First stop band for sound in a laminate of three layers

Longitudinal waves cross an infinite laminate of period 1, obeying −(p u′)′ = λ w u with λ = (2πν)². Its layers have thicknesses d = 0.4, 0.4 and 0.2, moduli p = 10, 2 and 10, and densities w = 12, 8 and 8. Bound the frequencies ν₁ and ν₂ at the edges of the first gap.

Bounds are rounded outwards (lower ones down, upper ones up). Percentages come from the printed numbers, and those after “at least” are rounded down.

The edges are the two lowest antiperiodic eigenvalues λⱼ = 1/xⱼ, and by Hadamard's theorem the period's transfer matrix has (2 + tr T)/4 = Π(1 − λxⱼ). A layer with r = d/p, m = wd and φ² = λrm multiplies (u, pu′) by [[cos φ, r sin φ/φ], [−λm sin φ/φ, cos φ]]. The running product T is a power series with exact rational coefficients, shown here cut short and rounded:

through layer | r | m | T₁₁ | T₁₂ | T₂₁ | T₂₂
1 | 0.04 | 4.8 | 1 − 0.096λ + 0.001536λ² | 0.04 − 0.00128λ | −4.8λ + 0.1536λ² | 1 − 0.096λ + 0.001536λ²
2 | 0.2 | 3.2 | 1 − 1.376λ + 0.18244λ² | 0.24 − 0.054613λ | −8λ + 2.3381λ² | 1 − 0.544λ + 0.067072λ²
3 | 0.02 | 1.6 | 1 − 1.552λ + 0.25212λ² | 0.26 − 0.06944λ | −9.6λ + 4.6763λ² | 1 − 0.944λ + 0.165248λ²

The full, unrounded product has
(2 + tr T)/4 ≈ 1 − 0.624 λ + 0.104341 λ² − 0.00695364 λ³ + 0.000248641 λ⁴ − 5.53858×10⁻⁶ λ⁵ + …

The xⱼ are the Green's operator's eigenvalues, all positive, and Newton's identities give its traces sₙ = Σ xⱼⁿ:
s₁ = Σr Σm/4 = 0.26×9.6/4 = 0.624
s₂ ≈ 0.624 s₁ − 0.104341 × 2 ≈ 0.180694
s₃ ≈ 0.624 s₂ − 0.104341 s₁ + 0.00695364 × 3 ≈ 0.0685052
s₄ ≈ 0.624 s₃ − 0.104341 s₂ + 0.00695364 s₁ − 0.000248641 × 4 ≈ 0.0272380
s₅ ≈ 0.624 s₄ − 0.104341 s₃ + 0.00695364 s₂ − 0.000248641 s₁ + 5.53858×10⁻⁶ × 5 ≈ 0.0109776

Since x₁ ≤ s₁, ν₁ ≥ 0.201 (Lyapunov, Krein). The ratio sₙ/sₙ₋₁ bounds x₁ from below, being a weighted mean of the xⱼ. Likewise the roots of (s₃ − xs₂)(s₅ − xs₄) = (s₄ − xs₃)² are Ritz values, and bound x₁ and x₂ from below. From these s₂ to s₅, x² − 0.51421x + 0.044208 ≈ 0, so x₁ ≥ 0.40507 and x₂ ≥ 0.109. Each leaves less of s₅ for the other: x₁⁵ + x₂⁵ ≤ s₅, with x₂ ≤ x₁, gives x₁ ≤ 0.40549 and x₂ ≤ 0.149. The exact traces confirm all four. Without rounding, in terms of ν = 1/(2π√x), and ending at other traces, against a true gap of about 0.20414 (uncertified, from the roots of 2 + tr T):

last trace | ν₁ | ν₂ | share of the gap proved
1 | ≥ 0.201 | ≥ 0.284 | none
2 | [0.244, 0.296] | ≥ 0.290 | none
3 | [0.2488, 0.2585] | ≥ 0.324 | 32.1%
4 | [0.2497, 0.2514] | [0.361, 0.670] | 53.7%
5 | [0.24993, 0.25007] | [0.413, 0.482] | 79.8%
6 | [0.2499641, 0.2499717] | [0.442, 0.459] | 94.1%
7 | [0.2499659, 0.2499664] | [0.4516, 0.4550] | 98.8%
8 | [0.2499660, 0.2499661] | [0.45361, 0.45428] | 99.8%
9 | [0.2499660, 0.2499661] | [0.45400, 0.45414] | 99.9%

Nine traces take 22 ms and forbid 0.2499661 < ν < 0.45400, a band 58% as wide as its central frequency. By their upper bounds, the two edges supply at least 64% and 19% of s₁, and 97% and 2.7% of s₃. The travel time is Σ√(rm) ≈ 0.438 + 0.800 + 0.179, so Bragg's condition gives ν ≈ 0.353, inside the gap.